Weighted Anderson clusters for a spin-(½, ½, 1, 1) Heisenberg strip with four sites, two triangles and one hexagon per cell

Each cell n ∈ ℤ has spins aₙ, bₙ, cₙ and dₙ of lengths ½, ½, 1 and 1 (ħ = 1), and

H = Σₙ [aₙ·bₙ + 0.25 (aₙ·dₙ + cₙ·bₙ₊₁) + bₙ·dₙ + cₙ·aₙ₊₁ + bₙ·aₙ₊₁ + dₙ·cₙ₊₁].

Bound the ground-state energy per cell, e, by sharing each coupling among its copies in a finite cluster, equally and then optimally.

Gaps come from the printed, rounded bounds.

If the translates of K add up to H, then e is at least K's lowest level. All bounds are verified and rounded outwards. On the consecutive sites a₁, b₁, c₁, d₁, a₂, b₂, c₂ (written a₁…c₂), equal shares give

K = (1/2) (a₁·b₁ + a₂·b₂) + (1/4) (a₁·d₁ + c₁·b₂) + b₁·d₁ + c₁·a₂ + b₁·a₂ + d₁·c₂.

The lowest sectors of K begin at −3.8725 for total spin 0 (13 multiplets), −3.757 for 1 (30), −3.613 for 2 (29) and −2.136 for 3 (17). So e ≥ −3.873.

The lowest multiplet has ⟨a₁·b₁⟩ = −0.51 and ⟨a₂·b₂⟩ = 0.24. To first order, moving part of a positive coupling to a copy with a higher mean raises the level. Optimizing and rounding gives

K = 0.25 a₁·b₁ + 0.75 a₂·b₂ + 0.25 a₁·d₁ + 0.25 c₁·b₂ + b₁·d₁ + c₁·a₂ + b₁·a₂ + d₁·c₂.

The lowest sectors of K begin at −3.692 for total spin 0, −3.721 for 1, −3.722 for 2 and −2.217 for 3. So e ≥ −3.722.

Matrix-product states of bond dimension χ give e ≤ −2.779 (χ = 2), −3.432 (χ = 4), −3.512 (χ = 8), −3.543 (χ = 16), −3.546 (χ = 32) and −3.547 (χ = 48). For 8 of the 16 clusters tried, picked by their results, the table has the lower bound with equal shares, that level's total spin, and the bound with optimized shares. A gap is the distance to −3.547 as a fraction of |e| ≈ 3.547.

cluster | spins | states | equal shares | total spin | gap | optimized | gap | time
a₁…c₂ | 7 | 432 | −3.873 | 0 | 9.2% | −3.722 | 4.9% | 0.04 s
a₁…d₂ | 8 | 1296 | −4.119 | 1 | 16% | −3.714 | 4.7% | 0.06 s
b₁…a₃ | 8 | 1296 | −3.679 | 1 | 3.7% | −3.671 | 3.5% | 0.05 s
c₁…b₃ | 8 | 1296 | −4.119 | 1 | 16% | −3.714 | 4.7% | 0.06 s
d₁…c₃ | 8 | 1296 | −3.662 | 0 | 3.2% | −3.662 | 3.2% | 0.02 s
a₁…a₃ | 9 | 2592 | −3.783 | 3/2 | 6.7% | −3.630 | 2.3% | 0.2 s
b₁…c₃ | 10 | 7776 | −3.679 | 3/2 | 3.7% | −3.597 | 1.4% | 0.3 s
a₁…c₃ | 11 | 15552 | −3.676 | 0 | 3.6% | −3.590 | 1.2% | 1 s

So −3.590 ≤ e ≤ −3.547. The lower bound comes from the row a₁…c₃, whose shares are listed below. On a₁…a₃ optimizing gains 0.153. With the rest kept equal, reweighting aₙ·bₙ, bₙ·dₙ, cₙ·aₙ₊₁ and bₙ·aₙ₊₁ alone recovers 99% of the unrounded gain; aₙ·dₙ alone, 32% (separate gains need not add up).

On a₁…c₃, the rounded shares below, listed from left to right, prove e ≥ −3.590. At the optimum, some state of the lowest level gives all copies of a term one mean. The means are uncertified.

term | copies' means at equal shares | new shares | common mean at the optimum | trial state
aₙ·bₙ | −0.49, 0.04, −0.32 | 0.22, 0.37, 0.41 | −0.236 | −0.144
aₙ·dₙ | 0.41, −0.11 | 0.13, 0.12 | 0.208 | 0.133
cₙ·bₙ₊₁ | −0.34, 0.18 | 0.1, 0.15 | 0.216 | 0.133
bₙ·dₙ | −0.64, −0.67 | 0.59, 0.41 | −0.766 | −0.826
cₙ·aₙ₊₁ | −0.93, −0.61 | 0.15, 0.85 | −0.768 | −0.826
bₙ·aₙ₊₁ | −0.19, −0.34 | 0.34, 0.66 | −0.284 | −0.247
dₙ·cₙ₊₁ | −1.71, −1.78 | 0.84, 0.16 | −1.642 | −1.571

Periodic rings have the uncertified energies per cell −3.6172 for 2 cells (below [−3.590, −3.547]) and −3.5780 for 3 (inside).

With coupling J on aₙ·bₙ, bₙ·dₙ, cₙ·aₙ₊₁, bₙ·aₙ₊₁ and dₙ·cₙ₊₁, the cluster a₁…c₂ has these rounded best shares. The upper bounds use χ ≤ 16.

J | equal-share bound | shares of aₙ·bₙ | e ≥ | e ≤
0.25 | −1.225 | 0.125, 0.125 | −1.225 | −0.982
0.5 | −2.040 | 0, 0.5 | −2.035 | −1.762
1.5 | −5.738 | 0.4, 1.1 | −5.645 | −5.355
2 | −7.665 | 0.5, 1.5 | −7.593 | −7.171